Proving the ground-state spin of a seven-site cluster with 10 bonds as a site energy varies

The seven sites have one orbital each, and the 10 bonds are 1–2–…–7, 1–4, 1–7, 2–4 and 2–5. The Hamiltonian is H = −Σ tᵢⱼhᵢⱼ + U Σ nᵢ↑nᵢ↓, where hᵢⱼ = Σσ (c†ᵢσ cⱼσ + h.c.) hops along a bond. The hopping tᵢⱼ is 1.5 on 2–3 and 3–4, and 1 on the other bonds, with U = 4.

Let H(λ) be this Hamiltonian with the energy of sites 1 and 5 lowered by λ. E(S) is the finite model's lowest energy with four electrons and total spin S. Which spin is lowest at each point of 0 ≤ λ ≤ 5?

Lower bounds are rounded down, intervals where the spin is proved are rounded inwards, and those that contain a crossing outwards. Percentages come from the printed intervals.

Values on a grid prove nothing in between, but each E is a minimum of functions linear in λ, and so is concave. It therefore lies above the chord through any two lower bounds, between their points, and below the straight line ⟨H(λ)⟩ of any one trial state, whose slope is that state's occupation of the shifted sites, with a minus sign. The lower bounds below come from verified Cholesky factorizations (the numbers of multiplets are 196 for S = 0 and 210 for S = 1; 0.5 s in all), and the lines from the lowest state at each point, rounded upwards.

λ | E(0) ≥ | line above E(0) | E(1) ≥ | line above E(1) | other spins ≥
0 | −8.2177 | −8.2176 − 0.7961λ | −8.0525 | −8.0524 − 1.1591λ | −5.1595
0.44 | −8.5939 | −8.1908 − 0.9158λ | −8.5928 | −8.0229 − 1.295λ | −5.8112
0.5 | −8.6493 | −8.1827 − 0.9331λ | −8.6711 | −8.0147 − 1.3125λ | −5.9042
1 | −9.1542 | −8.0633 − 1.0907λ | −9.3623 | −7.9121 − 1.4501λ | −6.7105
2 | −10.6874 | −7.1889 − 1.7491λ | −10.9354 | −7.5565 − 1.6893λ | −8.4470
3 | −12.5228 | −6.7599 − 1.9209λ | −12.7311 | −7.036 − 1.8983λ | −10.2827
3.77 | −14.2460 | −4.9982 − 2.4529λ | −14.2507 | −6.5315 − 2.0475λ | −11.7350
3.8 | −14.3198 | −4.9663 − 2.4614λ | −14.3122 | −6.51 − 2.0531λ | −11.7920
5 | −17.4734 | −3.5111 − 2.7924λ | −16.9095 | −5.5438 − 2.2731λ | −14.0961

The lines above E(0) from λ = 3.8 and 5 meet at λ ≈ 4.39637, at a height of −15.7875. The nearest rival chord, under E(1), is at −15.6030 there and clears both ends too, so S = 0 on that whole interval. Between λ = 3.8 and 3.77, the chord under E(1) minus the line −4.9663 − 2.4614λ above E(0) goes from 0.00742 to −0.004922, which gives S = 0 from 3.8 down to 3.7820. Between λ = 3.77 and 3.8, the chord under E(0) minus the line −6.5315 − 2.0475λ above E(1) goes from 0.004575 to −0.0078, which gives S = 1 from 3.77 up to 3.7810. The points were chosen one at a time, each near the middle of a long stretch that was still open. Using every interval's chords and the lines from its two ends, they decide this much:

point added | proved | share of the range left open
0 and 5 | S = 0 on (0, 0.16) and (4.45, 5) | 86%
2 | S = 0 on (0, 0.25) and (4.3, 5); S = 1 on (1.46, 2.43) | 62%
3 | S = 0 on (0, 0.25) and (4.2, 5); S = 1 on (1.46, 3.36) | 41%
1 | S = 0 on (0, 0.32) and (4.2, 5); S = 1 on (0.6, 3.36) | 22%
3.8 | S = 0 on (0, 0.32) and (3.79, 5); S = 1 on (0.6, 3.75) | 6.4%
0.5 | S = 0 on (0, 0.428) and (3.785, 5); S = 1 on (0.452, 3.758) | 1.0%
3.77 | S = 0 on (0, 0.428) and (3.782, 5); S = 1 on (0.452, 3.781) | 0.50%
0.44 | S = 0 on (0, 0.4424) and (3.782, 5); S = 1 on (0.4433, 3.781) | 0.038%

The singlet and the triplet cross somewhere in 0.4424 ≤ λ ≤ 0.4433. At λ = 0.44 their lines' slopes are −0.9158 and −1.295, so raising λ favours the triplet. The triplet and the singlet cross somewhere in 3.7810 ≤ λ ≤ 3.7820. At λ = 3.77 their lines' slopes are −2.0475 and −2.4529, so raising λ favours the singlet.